Ground-state bootstrap of two planar rotors with chiral coupling

The angles φⱼ have period 2π, and nⱼ = −i ∂/∂φⱼ has no cut-off. H = n₁² + n₂² + V, with
  V = −cos 2φ₁ + 3 sin(φ₁ − φ₂).
Bound the ground energy E₀ on both sides.

Bounds are rounded outwards (lower ones down, upper ones up). Gaps and growth factors come from the printed numbers.

The ground state is invariant under (φ₁, φ₂) → (−φ₁, −φ₂ + π) and (φ₁, φ₂) → (φ₁ + π, φ₂ + π). For an angle θ, write i[H, θ] = 2κm with [θ, m] = i, and V′ = i[m, V]. The stationarity of m sin tθ is the recursion 2κt⟨m cos tθ m⟩ = ⟨V′ sin tθ⟩ − ½κt³⟨cos tθ⟩. For instance, at t = 1:
  θ = 2φ₁: κ = 4, m = 0.5n₁, V′ = sin 2φ₁ + 1.5 cos(φ₁ − φ₂)
    ⟨m cos θ m⟩ = (2 − 8⟨cos 2φ₁⟩ + 3⟨sin(φ₁ + φ₂)⟩ − 2⟨cos 4φ₁⟩ + 3⟨sin(3φ₁ − φ₂)⟩)/32
  θ = φ₁ − φ₂: κ = 2, m = 0.5n₁ − 0.5n₂, V′ = sin 2φ₁ + 3 cos(φ₁ − φ₂)
    ⟨m cos θ m⟩ = 0.125⟨cos(φ₁ + φ₂)⟩ − 0.25⟨cos(φ₁ − φ₂)⟩ − 0.125⟨cos(3φ₁ − φ₂)⟩ + 0.375⟨sin(2φ₁ − 2φ₂)⟩

For a real periodic F, H is the local energy ε = (H exp F)/exp F plus a positive form in the operators ∂ⱼ − ∂ⱼF. Take
  F = 0.17 cos 2φ₁ − 0.66 sin(φ₁ − φ₂)
  ∂₁F = −0.34 sin 2φ₁ − 0.66 cos(φ₁ − φ₂)
  ∂₂F = 0.66 cos(φ₁ − φ₂)
  ε = −0.4934 − 0.32 cos 2φ₁ − 0.2244 sin(φ₁ + φ₂) + 1.68 sin(φ₁ − φ₂) + 0.0578 cos 4φ₁ − 0.2244 sin(3φ₁ − φ₂) − 0.4356 cos(2φ₁ − 2φ₂)
A sum of squares proves ε ≥ −2.15, so E₀ ≥ −2.15. With more harmonics,
  F = 0.18 cos 2φ₁ + 0.15 sin(φ₁ + φ₂) − 0.92 sin(φ₁ − φ₂) − 0.01 cos 4φ₁ + 0.01 sin(3φ₁ − φ₂) + 0.05 cos(2φ₁ − 2φ₂)
  ε = −0.945 − 0.2288 cos 2φ₁ − 0.0364 sin(φ₁ + φ₂) + 1.0192 sin(φ₁ − φ₂) − 0.036 cos 2φ₂ − 0.0982 cos 4φ₁ + 0.0908 sin(3φ₁ + φ₂) − 0.2372 sin(3φ₁ − φ₂) − 0.0185 cos(2φ₁ + 2φ₂) − 0.4494 cos(2φ₁ − 2φ₂) − 0.0144 cos 6φ₁ − 0.006 sin(5φ₁ + φ₂) + 0.0476 sin(5φ₁ − φ₂) + 0.0728 cos(4φ₁ − 2φ₂) − 0.184 sin(3φ₁ − 3φ₂) + 0.0008 cos 8φ₁ − 0.0012 sin(7φ₁ − φ₂) − 0.0045 cos(6φ₁ − 2φ₂) + 0.004 sin(5φ₁ − 3φ₂) + 0.01 cos(4φ₁ − 4φ₂)
Now ε ≥ −1.81, so E₀ ≥ −1.81.

At level L, an operator O combines products of up to L of V's exponentials, and of up to L − 1 with one nⱼ. Every state has ⟨O†O⟩ ≥ 0, and the ground state is stationary and has ⟨O†[H, O]⟩ ≥ 0 too. The least and greatest ⟨H⟩ that they allow bound E₀, by exactly checked semidefinite duals. The gap is from the lower bound to the best trial energy, relative to the energy gained from V, −E₀ ≈ 1.58.

L | operators | lower, from ⟨O†O⟩ alone | lower | upper | gap | seconds
1 | 7 | −1.92 | −1.79 | none | 0.14 | 0.07
2 | 23 | −1.610 | −1.5808 | 0.09 | 0.0030 | 0.2
3 | 51 | −1.5818 | −1.576132 | −1.20 | 9.5×10⁻⁶ | 0.9

Trial states give E₀ ≤ −1.25 (a product state) and E₀ ≤ −1.576117 (all |nⱼ| ≤ 15). The bootstrap's upper bound can't pass about −1.47, the ground energy with n shifted by (0, 0.5), whose commutators are the same. With constraints left out at level 2:

restriction | lower | distance from the best trial energy grows by
no exponential multiplies an nⱼ | −1.632 | ×12
only multiples of one term's angle | −1.590 | ×3.0
no product of two exponentials | −1.621 | ×9.6
no new operator uses 2φ₁ | −1.648 | ×15
no new operator uses φ₁ − φ₂ | −1.73 | ×33

The constraints bound other means too. The last two columns are uncertified.

mean of | certified at level 2, with ⟨H⟩ ≤ the trial energy | an optimum of ⟨O†O⟩ ≥ 0 at level 1 | product state
sin(φ₁ − φ₂) | [−0.721, −0.699] | −0.72 | −0.64
cos 2φ₁ | [0.282, 0.344] | 0.45 | 0.49
n₁² | [0.459, 0.525] | 0.38 | 0.68
n₁n₂ | [−0.327, −0.286] | −0.20 | 0 within 10⁻⁴
n₂² | [0.359, 0.401] | 0.32 | 0.48

Second-order perturbation theory gives −2.375, which is provably too low. The harmonic approximation min V + ½Σω, with min V ≈ −4 and ω ≈ 1.67, 4.15, gives −1.09, which is provably too high.